The third gap of the optical superlattice 5 cos 2x + 6 cos 4x − 5 cos 10x

An atom on the infinite line has H = −d²/dx² + V with V = 5 cos 2x + 6 cos 4x − 5 cos 10x, of period π, in recoil units. Bound the gap between bands 3 and 4.

Bounds are rounded outwards (lower ones down, upper ones up). Percentages, and bounds on the gap for this V, come from the printed numbers.

V is even, so by Floquet theory gap n lies between the levels aₙ and bₙ that grow out of cos nx and sin nx. Here they are a₃ and b₃, of antiperiod π. Subdividing the period proves V ≥ v = −8.81, against −16 from the amplitudes alone.

a₃ is the second level among cos x, cos 3x, cos 5x, …, where
V cos x = 2.5 cos x + 5.5 cos 3x + 3 cos 5x − 2.5 cos 9x − 2.5 cos 11x
V cos 3x = 5.5 cos x + 2.5 cos 5x + 0.5 cos 7x − 2.5 cos 13x
V cos 5x = 3 cos x + 2.5 cos 3x − 2.5 cos 5x + 2.5 cos 7x + 3 cos 9x − 2.5 cos 15x
V cos 7x = 0.5 cos 3x + 2.5 cos 5x + 2.5 cos 9x + 3 cos 11x − 2.5 cos 17x
Twice the mean of f(H − E)g, for f and g up to cos 7x, is the matrix

  [3.5 − E, 5.5, 3, 0]
  [5.5, 9 − E, 2.5, 0.5]
  [3, 2.5, 22.5 − E, 2.5]
  [0, 0.5, 2.5, 49 − E]

At E = 11.2 its pivots in Gaussian elimination (exact in sign) are −7.70, 1.73, −0.00165 and 848. As two are negative, min–max gives a₃ < 11.2. On the omitted waves H − E ≥ q² + v − E, where q ≥ 9 is the wave number. So the Schur complement is at least the matrix minus Σ uuᵀ/(q² + v − E), with u each wave's column of couplings. For the lower bound take E = 11.08:

omitted | u | denominator
cos 9x | (−2.5, 0, 3, 2.5) | 81 − 8.81 − 11.08 = 61.11
cos 11x | (−2.5, 0, 0, 3) | 121 − 8.81 − 11.08 = 101.11
cos 13x | (0, −2.5, 0, 0) | 169 − 8.81 − 11.08 = 149.11
cos 15x | (0, 0, −2.5, 0) | 225 − 8.81 − 11.08 = 205.11
cos 17x | (0, 0, 0, −2.5) | 289 − 8.81 − 11.08 = 269.11

The entries that change are
(1, 1): −7.58 − 6.25/61.11 − 6.25/101.11 ≈ −7.744088
(1, 3): 3 + 7.5/61.11 ≈ 3.122730
(1, 4): 0 + 6.25/61.11 + 7.5/101.11 ≈ 0.176451
(2, 2): −2.08 − 6.25/149.11 ≈ −2.121915
(3, 3): 11.42 − 9/61.11 − 6.25/205.11 ≈ 11.242253
(3, 4): 2.5 − 7.5/61.11 ≈ 2.377270
(4, 4): 37.92 − 6.25/61.11 − 9/101.11 − 6.25/269.11 ≈ 37.705489

The pivots become −7.74, 1.78, 0.0271 and 14.2. As only one is negative, a₃ ≥ 11.08.

b₃ is the second level among sin x, sin 3x, sin 5x, …, where
V sin x = −2.5 sin x − 0.5 sin 3x + 3 sin 5x + 2.5 sin 9x − 2.5 sin 11x
V sin 3x = −0.5 sin x + 2.5 sin 5x + 5.5 sin 7x − 2.5 sin 13x
V sin 5x = 3 sin x + 2.5 sin 3x + 2.5 sin 5x + 2.5 sin 7x + 3 sin 9x − 2.5 sin 15x
V sin 7x = 5.5 sin 3x + 2.5 sin 5x + 2.5 sin 9x + 3 sin 11x − 2.5 sin 17x
Up to sin 7x the matrix is

  [−1.5 − E, −0.5, 3, 0]
  [−0.5, 9 − E, 2.5, 5.5]
  [3, 2.5, 27.5 − E, 2.5]
  [0, 5.5, 2.5, 49 − E]

At E = 8.09 its pivots are −9.59, 0.936, 14.5 and −0.177. As two are negative, b₃ < 8.09. For the lower bound take E = 8.03:

omitted | u | denominator
sin 9x | (2.5, 0, 3, 2.5) | 81 − 8.81 − 8.03 = 64.16
sin 11x | (−2.5, 0, 0, 3) | 121 − 8.81 − 8.03 = 104.16
sin 13x | (0, −2.5, 0, 0) | 169 − 8.81 − 8.03 = 152.16
sin 15x | (0, 0, −2.5, 0) | 225 − 8.81 − 8.03 = 208.16
sin 17x | (0, 0, 0, −2.5) | 289 − 8.81 − 8.03 = 272.16

The entries that change are
(1, 1): −9.53 − 6.25/64.16 − 6.25/104.16 ≈ −9.68742
(1, 3): 3 − 7.5/64.16 ≈ 2.88310
(1, 4): 0 − 6.25/64.16 + 7.5/104.16 ≈ −0.02541
(2, 2): 0.97 − 6.25/152.16 ≈ 0.92892
(3, 3): 19.47 − 9/64.16 − 6.25/208.16 ≈ 19.29970
(3, 4): 2.5 − 7.5/64.16 ≈ 2.38310
(4, 4): 40.97 − 6.25/64.16 − 9/104.16 − 6.25/272.16 ≈ 40.76322

The pivots become −9.69, 0.955, 14.4 and 0.376. As only one is negative, b₃ ≥ 8.03.

So 2.99 ≤ a₃ − b₃ ≤ 3.17. With other numbers of waves in each sector:

waves | b₃ | a₃ | uncertainty/gap | time
2 | [7.4, 9.1] | [10.1, 12.4] | 131% | 3 ms
3 | [7.86, 8.75] | [11.07, 11.20] | 33% | 2 ms
4 | [8.036, 8.088] | [11.08, 11.20] | 5.6% | 2 ms
5 | [8.038, 8.079] | [11.093, 11.135] | 2.7% | 2 ms
6 | [8.038, 8.078] | [11.095, 11.125] | 2.3% | 2 ms
7 | [8.04050, 8.04140] | [11.0963, 11.0999] | 0.15% | 2 ms
8 | [8.04052, 8.04101] | [11.096533, 11.096559] | 0.017% | 2 ms
9 | [8.0405404, 8.0405466] | [11.096533, 11.096559] | 0.0011% | 2 ms

The gap therefore lies in [3.0559864, 3.0560186].

Perturbatively, a₃ − b₃ is about twice the amplitude for scattering from wave number −3 to 3. Keeping only forward steps:
−3 → −1 → 1 → 3: 2.5×2.5×2.5/(8×8) ≈ 0.244
−3 → −1 → 3: 2.5×3/8 ≈ 0.938
−3 → 1 → 3: 3×2.5/8 ≈ 0.938
Twice their sum is about 4.24, which is 1.39 times the true value.

Changing one amplitude:

amplitude of cos 10x | a₃ − b₃
5 | [2.46, 2.47]
0 | [2.77, 2.78]
−2.5 | [2.91, 2.92]
−5 | [3.05, 3.06]
−10 | [3.26, 3.27]
−15 | [3.37, 3.38]